Two electrons in a harmonic trap with a dimple, in one dimension

Two electrons (ħ = m = 1) move in the continuum on the whole line, in the potential v(x) = 0.5x² − exp(−(x − 0.25)²/0.25). They have the softened Coulomb repulsion w(r) = 2/√(r² + 0.0625). E is the lowest singlet, and E′ the lowest triplet.

Bounds, including those on v, orbital energies and Onsager's cost, are rounded outwards (lower ones down, upper ones up). Gaps come from the printed numbers.

Cutting the line at ±5 with Neumann conditions can only lower E, and v ≥ 12.499 outside. With one or two electrons out there, their repulsion dropped and the rest bounded as below, the energy is at least 0.026 + 12.499 = 12.525 or 2 × 12.499 = 24.998. So a lower bound for |x| < 5 holds on the whole line, up to 12.525.

Inside the cuts, orbitals 1 to 4 have energies of at least 0.026, 1.383, 2.370, 3.398. Dropping w gives E ≥ 2 × 0.026 = 0.052.

Onsager: w is positive definite, so the two electrons with countercharges 0.6 and 0.6 at −0.75 and 0.75 have energy ≥ 0, self-terms included. In place of their repulsion, v gains 0.6w(|x + 0.75|) + 0.6w(|x − 0.75|), at a cost of ½(2 + 0.6² + 0.6²)w(0) + 0.36w(1.5) ≤ 11.354. The new levels inside the cuts give E ≥ 2 × 3.687 − 11.354 = −3.980, worse than dropping w.

A preliminary trial state gives E ≤ 2.71. Bazley's inequality w ≥ P[P(w + c)⁻¹P]⁻¹P − c holds for any projection P and shift c > 0. If P keeps the orbital products with energy under the cutoff 2.71 + c, all others stay at or above 2.71, and a finite matrix gives the bound. For the orbitals (1,1) alone, ⟨w⟩ ≈ 3.830 would become 1/0.2785 − 0.7 ≈ 2.891 at c = 0.7. The cutoff 3.41 keeps (1,1), (1,2), (1,3) and (2,2), where 1/(w + 0.7) ≈ [[0.278, −0.016, 0.085, −0.075], [−0.016, 0.318, −0.029, 0.026], [0.085, −0.029, 0.437, −0.111], [−0.075, 0.026, −0.111, 0.418]]. From unrounded entries and orbital energies, H becomes [[3.283, 0.099, −0.620, 0.537], [0.099, 3.885, 0.161, −0.133], [−0.620, 0.161, 4.258, 0.558], [0.537, −0.133, 0.558, 4.714]], which gives 2.679. The best trial state's main configurations in the first eight orbitals have these uncertified weights.
orbitals | energy | in that matrix's lowest state | in the best trial state
(1,1) | 2 × 0.026 = 0.052 | 0.6451 | 0.5969
(1,3) | 0.026 + 2.370 = 2.396 | 0.2069 | 0.2319
(2,2) | 2 × 1.383 = 2.766 | 0.1207 | 0.1372
(1,2) | 0.026 + 1.383 = 1.409 | 0.0273 | 0.0299
(2,4) | 1.383 + 3.398 = 4.781 | left out | 0.0016
(3,3) | 2 × 2.370 = 4.740 | left out | 0.0006
(2,3) | 1.383 + 2.370 = 3.753 | left out | 0.0004
all others | – | under 0.0005 | 0.0015

Rayleigh–Ritz with walls at ±5 gives upper bounds, and gaps are relative to w's effect, 2.65.
c | cutoff | Neumann states | lower | upper | gap | time
0.7 | 3.41 | 4 | 2.679 | 2.725 | 1.7% | 30 ms
3 | 5.71 | 10 | 2.694 | 2.713 | 0.72% | 30 ms
7 | 9.71 | 26 | 2.7001 | 2.7064 | 0.24% | 30 ms
15 | 17.71 | 85 | 2.7021 | 2.7039 | 0.068% | 40 ms
30 | 32.71 | 213 | 2.70264 | 2.70301 | 0.014% | 70 ms
So 2.70264 ≤ E ≤ 2.70301. The trial state has ⟨w⟩ ≈ 1.67 and largest natural occupations 1.655, 0.300, 0.044, 0.001.

The same method encloses the other state.
state | bound without w (inside the cuts) | main orbitals and weight | lower | upper | minus E
lowest triplet | 1.409 | (1,2), 92% | 2.87258 | 2.87275 | [0.16957, 0.17011]

Other repulsions give:
w | E | E′ − E
0.2/√(r² + 0.0625) | [0.42447, 0.42455] | [1.14892, 1.14902]
0.5/√(r² + 0.0625) | [0.93759, 0.93792] | [0.87343, 0.87382]
1/√(r² + 0.0625) | [1.66506, 1.66564] | [0.52179, 0.52249]
3/√(r² + 0.0625) | [3.42698, 3.42711] | [0.05784, 0.05811]